Exactly solvable pieces for the spin-5/2 Heisenberg model on the triangle-decorated lonsdaleite lattice, J = (1, 1, 1, 1)

Spins 5/2 sit on the infinite lonsdaleite lattice with an extra site joined to both ends of every bond. Its 3D cell has twelve sites (A1 to A4, B1 to B6, C1, C2), and A4(−1,0,0) is A4 shifted by (−1,0,0) cells. Each cell's 24 bonds form four symmetry classes:
class 1, J₁ = 1: A1–A4, A1–A4(−1,0,0), A1–A4(0,1,0), A2–A3, A2–A3(−1,0,0), A2–A3(0,1,0) (original bonds, making sheets)
class 2, J₂ = 1: A1–B1, A1–B2, A1–B5, A2–B3, A2–B4, A2–B6, A3–B3, A3–B4(0,−1,0), A3–B6(1,0,0), A4–B1(0,−1,0), A4–B2, A4–B5(1,0,0) (making sheets)
class 3, J₃ = 1: A1–A2, A3–A4(0,0,1) (original bonds, making dimers)
class 4, J₄ = 1: A1–C1, A2–C1, A3–C2, A4–C2(0,0,−1) (making three-site paths)
H = Σ J Sᵢ·Sⱼ counts each bond once, with ħ = 1. Bound the ground-state energy per site, e.

Decimal bounds are rounded outwards (lower ones down, upper ones up). Gaps and percentages come from the printed numbers.

Let cₖ be the mean of ⟨S·S⟩ over class k. The classes have 1/2, 1, 1/6 and 1/3 bonds per site, so e = (1/2)c₁ + c₂ + (1/6)c₃ + (1/3)c₄. An operator inequality on a small piece, averaged over its symmetry copies, constrains c₁, c₂, c₃ and c₄ in any state. Minimizing e under such constraints gives a lower bound. A piece's sites are numbered as listed, and a sum of spins shares its letter with its quantum number.

Single bonds allow −35/4 ≤ c₁, c₂, c₃, c₄ ≤ 25/4, so e ≥ −35/2, with the optimum c = (−35/4, −35/4, −35/4, −35/4).

Stars.
(a) On the five-arm star {A1, A2, B1, B2, B5, C1}, K = S₂+…+S₆ and T = S₁+K give S₁·K = (1/2)T(T+1) − (1/2)K(K+1) − 35/8, with minimum −135/4 at (K, T) = (25/2, 10) (next −125/4 at (23/2, 9), then −115/4 at (21/2, 8)). Its bonds 1–3, 1–4, 1–5 (class 2), 1–2 (class 3) and 1–6 (class 4) give 3c₂ + c₃ + c₄ ≥ −135/4, which the last optimum's −175/4 violates.
(b) On the seven-arm star {A1, A4, B1, B2, B5, C1, A4(−1,0,0), A4(0,1,0)}, K = S₂+…+S₈ and T = S₁+K give S₁·K = (1/2)T(T+1) − (1/2)K(K+1) − 35/8, with minimum −185/4 at (K, T) = (35/2, 15) (next −175/4 at (33/2, 14), then −165/4 at (31/2, 13)). Its bonds 1–2, 1–7, 1–8 (class 1), 1–3, 1–4, 1–5 (class 2) and 1–6 (class 4) give 3c₁ + 3c₂ + c₄ ≥ −185/4, which the last optimum's −245/4 violates.
By (a) and (b), e = (1/6)(3c₂ + c₃ + c₄) + (1/6)(3c₁ + 3c₂ + c₄) ≥ −45/8 − 185/24 = −40/3, now at c = (−25/4, −85/12, −25/4, −25/4).

Simplices.
(c) On the triangle {A1, A4, B2}, T = S₁+S₂+S₃ gives S₁·S₂ + S₁·S₃ + S₂·S₃ = (1/2)T(T+1) − 105/8, with minimum −51/4 at T = 1/2 (next −45/4 at 3/2, then −35/4 at 5/2). Its bonds 1–2 (class 1) and 1–3, 2–3 (class 2) give c₁ + 2c₂ ≥ −51/4, which the last optimum's −245/12 violates.
(d) The triangle {A1, A2, C1} has the levels of (c). Its bonds 1–2 (class 3) and 1–3, 2–3 (class 4) give c₃ + 2c₄ ≥ −51/4, which the last optimum's −75/4 violates.
By (c) and (d), e = (1/2)(c₁ + 2c₂) + (1/6)(c₃ + 2c₄) ≥ −51/8 − 17/8 = −17/2, now at c = (−25/4, −13/4, −35/4, −2).

Pieces with weighted inner bonds.
(e) On the four-triangle windmill {A1, A2, C1, A4, B2, B1, A4(0,1,0), B5, A4(−1,0,0)}, K = S₂+S₃, L = S₄+S₅, M = S₆+S₇, N = S₈+S₉, P = K+L+M+N and T = S₁+P give 4S₁·P + 5S₈·S₉ + 5S₆·S₇ + 5S₄·S₅ + 5S₂·S₃ = 2T(T+1) − 2P(P+1) + (5/2)N(N+1) + (5/2)M(M+1) + (5/2)L(L+1) + (5/2)K(K+1) − 385/2, with minimum −205 at (K, L, M, N, P, T) = (1, 1, 1, 1, 4, 3/2), (1, 1, 1, 2, 5, 5/2), (1, 1, 2, 2, 6, 7/2), (1, 2, 2, 2, 7, 9/2) and (2, 2, 2, 2, 8, 11/2) (next −200), up to swapping like groups of sites. Its three class-1, six class-2, one class-3 and two class-4 bonds, counted with their weights, give 12c₁ + 27c₂ + 4c₃ + 9c₄ ≥ −205, which the last optimum's −863/4 violates.
(f) On the four-triangle windmill {A1, A2, C1, A4, B2, B1, A4(0,1,0), B5, A4(−1,0,0)}, K = S₂+S₃, L = S₄+S₅, M = S₆+S₇, N = S₈+S₉, P = K+L+M+N and T = S₁+P give 6S₁·P + 5S₈·S₉ + 5S₆·S₇ + 5S₄·S₅ + 5S₂·S₃ = 3T(T+1) − 3P(P+1) + (5/2)N(N+1) + (5/2)M(M+1) + (5/2)L(L+1) + (5/2)K(K+1) − 805/4, with minimum −250 at (K, L, M, N, P, T) = (2, 2, 2, 2, 8, 11/2), (2, 2, 2, 3, 9, 13/2), (2, 2, 3, 3, 10, 15/2), (2, 3, 3, 3, 11, 17/2) and (3, 3, 3, 3, 12, 19/2) (next −245), up to swapping like groups of sites. Its three class-1, six class-2, one class-3 and two class-4 bonds, counted with their weights, give 18c₁ + 33c₂ + 6c₃ + 11c₄ ≥ −250, which the last optimum's −1177/4 violates.
By (e) and (f), e = (1/60)(12c₁ + 27c₂ + 4c₃ + 9c₄) + (1/60)(18c₁ + 33c₂ + 6c₃ + 11c₄) ≥ −41/12 − 25/6 = −91/12, now at c = (−1/12, −23/4, 3/4, −23/4).

Trial states give upper bounds.
Point the spins in a plane, with A1 at 0°, A2 at 120°, A3 at 0°, A4 at 120°, B1 at 240°, B2 at 240°, B3 at 240°, B4 at 240°, B5 at 240°, B6 at 240°, C1 at 240°, C2 at 240° in every cell. Then c₁ = (25/4)cos 120°, c₂ = (25/4)cos 120°, c₃ = (25/4)cos 120° and c₄ = (25/4)cos 120°, so e ≤ −25/4 = −6.25.
Put B1, B2, B3, B4, B5, B6, C1 and C2 down and A1, A2, A3 and A4 up in every cell. Then 0 of 6, 12 of 12, 0 of 2 and 4 of 4 bonds are antiparallel, so c = (25/4, −25/4, 25/4, −25/4) and e ≤ −25/6 < −4.1666.
On each antiparallel bond, with i up and j down, now apply exp(−2iθ SˣᵢSʸⱼ), and write s = sin θ, u = cos θ. These gates commute, and a partner of spin S shortens a site's mean spin by u^(2S). Summing 2S over a site's partners gives m = 20 (A1, A2, A3, A4) and 10 (B1, B2, B3, B4, B5, B6, C1, C2). With g = uᵐ⁻¹, a gated bond's ⟨S·S⟩ is multiplied by gᵢgⱼ + s(gᵢ + gⱼ), and any other's by u^(2S) for each partner that its ends don't share:
  c₁ = (25/4)u³⁰
  c₂ = −(25/4)u²⁸ − (25/4)su⁹ − (25/4)su¹⁹
  c₃ = (25/4)u³⁰
  c₄ = −(25/4)u²⁸ − (25/4)su⁹ − (25/4)su¹⁹
At s = 0.13, c ≈ (4.84000, −6.36675, 4.84000, −6.36675) and e ≤ −5.2623.
Or isolate the 6-site pieces {A1, B1, B2, B5, A2, C1} and {A3, B3, B4(0,−1,0), B6(1,0,0), C2, A4(0,0,1)}, repeated in every cell. Rotation-averaged ground states make all other bonds vanish. On {A1, B1, B2, B5, A2, C1}, K = S₅+S₆, L = S₂+S₃+S₄+K and T = S₁+L give S₁·L + S₅·S₆ = (1/2)T(T+1) − (1/2)L(L+1) + (1/2)K(K+1) − 105/8, with minimum −32 at (K, L, T) = (2, 19/2, 7). So e ≤ (−2 × 32)/12 = −16/3 < −5.3333.

Each row keeps the pieces above it, except in the last column. Gaps run from the exact fractions above to the −25/4 of the coplanar state, relative to its magnitude.
pieces added | inequalities kept for these pieces (the strongest for each left side) | e ≥ | gap | e ≥ from these and single bonds
single bonds | 8 | −17.5000 | 180% | −17.5000
stars | 37 | −13.3334 | 113% | −13.3334
simplices | 2 | −8.5000 | 36% | −8.5000
pieces with weighted inner bonds | 352 | −7.5834 | 21% | −7.5834
Of the inequalities kept in all rows together, 385 aren't printed above, as no bound in the table needs them.

So −7.5834 ≤ e ≤ −6.2500. The coplanar state, with c = (−25/8, −25/8, −25/8, −25/8), leaves slack 85/2 in (e) and 75/2 in (f). Multiplied by 1/60 and 1/60, that is 53% and 47% of the gap of 4/3. With e ≤ −25/4, the inequalities above force c₂ ≤ 0.250; c₄ ≤ 4.750.